Casimir inequalities for a spin-(½, 1, 3/2) Heisenberg strip with three sites and three squares per cell

Each cell n ∈ ℤ has spins aₙ, bₙ and cₙ of lengths ½, 1 and 3/2 (ħ = 1), and

H = Σₙ [aₙ·bₙ + aₙ·cₙ + cₙ·aₙ₊₁ + aₙ·bₙ₊₁ + bₙ·aₙ₊₁].

Bound the ground-state energy per cell, e, in exact rationals by adding angular momenta.

Bounds are rounded outwards (lower ones down, upper ones up), but a fraction's decimal after ≈ is rounded to the nearest. The gap and percentages come from the printed bounds, and the one after “at most” is rounded up.

Averaged over n, let x = ⟨aₙ·bₙ⟩, y = ⟨aₙ·cₙ + cₙ·aₙ₊₁⟩/2 and z = ⟨aₙ·bₙ₊₁ + bₙ·aₙ₊₁⟩/2, so that e = x + 2y + 2z. A block here is two groups of spins, with one coupling inside each and one between them. The pairs in a group of total length A add up to [A(A + 1) − Σs(s + 1)]/2, and groups of lengths A ≥ B have a scalar product in [−B(A + 1), AB]. A block's lowest level, averaged over its images under the lattice's symmetries, is a linear inequality on the means, and a linear program combines these.

Single bonds give x ≥ −1, y ≥ −5/4 and z ≥ −1, so e ≥ −1 − 5/2 − 2 = −11/2 = −5.5.

Blocks of three spins:
- a₁·(b₁ + c₁) ≥ −½×(5/2 + 1), so x + y ≥ −7/4 (the last optimum had −9/4).
- a₂·(c₁ + c₂) ≥ −½×(3 + 1), so y ≥ −1 (was −5/4).
- a₂·(b₁ + b₃) ≥ −½×(2 + 1), so z ≥ −3/4 (was −1).
Then e = (x + y) + y + 2z ≥ −7/4 − 1 − 3/2 = −17/4 = −4.25. An optimal point is x = −3/4, y = −1, z = −3/4.

Blocks of four spins:
- a₂·(c₁ + b₂ + c₂) ≥ −½×(4 + 1), so x + 2y ≥ −5/2 (was −11/4).
- a₂·(b₁ + b₂ + b₃) ≥ −½×(3 + 1), so x + 2z ≥ −2 (was −9/4).
- a₂·(b₁ + c₁ + c₂) ≥ −½×(4 + 1), so 2y + z ≥ −5/2 (was −11/4).
Then e = (1/3)(x + 2y) + (2/3)(x + 2z) + (2/3)(2y + z) ≥ −5/6 − 4/3 − 5/3 = −23/6 ≈ −3.8333. An optimal point is x = −2/3, y = −11/12, z = −2/3.

Blocks of five spins:
- a₂·(b₁ + c₁ + b₂ + c₂) ≥ −½×(5 + 1), so x + 2y + z ≥ −3 (was −19/6).
- a₂·(b₁ + c₁ + b₂ + b₃) ≥ −½×(9/2 + 1), so x + y + 2z ≥ −11/4 (was −35/12).
- a₂·(b₁ + c₁ + c₂ + b₃) ≥ −½×(5 + 1), so y + z ≥ −3/2 (was −19/12).
Then e = (1/2)(x + 2y + z) + (1/2)(x + y + 2z) + (1/2)(y + z) ≥ −3/2 − 11/8 − 3/4 = −29/8 = −3.625. An optimal point is x = −5/8, y = −7/8, z = −5/8.

Blocks of six spins:
- a₂·(b₁ + c₁ + b₂ + c₂ + b₃) ≥ −½×(6 + 1), so x + 2y + 2z ≥ −7/2 (was −29/8).
Then e = (x + 2y + 2z) ≥ −7/2 = −3.5. An optimal point is x = −1, y = −3/4, z = −1/2.

All two-group blocks of up to six among nine consecutive spins (ordered a₁, b₁, c₁, a₂, …), with 16 unknowns, stay at −7/2.

From above, take products of blocks in which two groups at full length are coupled to their least total spin. The projection theorem gives the moments, and a bond between blocks has their product. Periods of 1, 2 and 3 cells were searched.
- Single spins, repeated every cell: point a₁ up and b₁, c₁ down. Then x = −1/2, y = −3/4 and z = −1/2, so e ≤ −3.
- Pairs: nothing lower was found.
- Up to five spins, repeated every two cells: couple b₁ + c₁ + b₂ + c₂ (spin 5) with a₂ to total spin 9/2, pointing down, so that, for example, ⟨b₁·a₂⟩ = −3/5, ⟨c₁·a₂⟩ = −9/10, ⟨bᶻ₁⟩ = −54/55, ⟨cᶻ₁⟩ = −81/55 and ⟨aᶻ₂⟩ = 9/22; point a₁ up. Then x = (−27/55 − 3/5)/2 = −6/11, y = (−2×9/10 − 2×81/110)/4 = −9/11 and z = (−3/5 − 2×27/55 − 243/605)/4 = −60/121, so e ≤ −384/121 ≈ −3.1736.

Numerically, weighted clusters of 8 spins certify e ≥ −3.499 (0.2 s for the best cluster tried), and a matrix-product state of bond dimension 32 certifies e ≤ −3.473 (1 s). The gap between the rational bounds −7/2 and −384/121 is 0.326, about 9.4% of |e| ≈ 3.473. By the numerical bounds, the rational lower bound's own error is at most 9% of that gap.

The matrix-product state has x = −0.580, y = −0.877 and z = −0.570 (uncertified).

With coupling J on the z bonds, e = x + 2y + 2Jz. The inequalities above give:

J | optimal x, y, z | e ≥
0 to 1 | −1, −3/4, −1/2 | −5/2 − J
1 to 4 | −1/2, −3/4, −3/4 | −2 − (3/2)J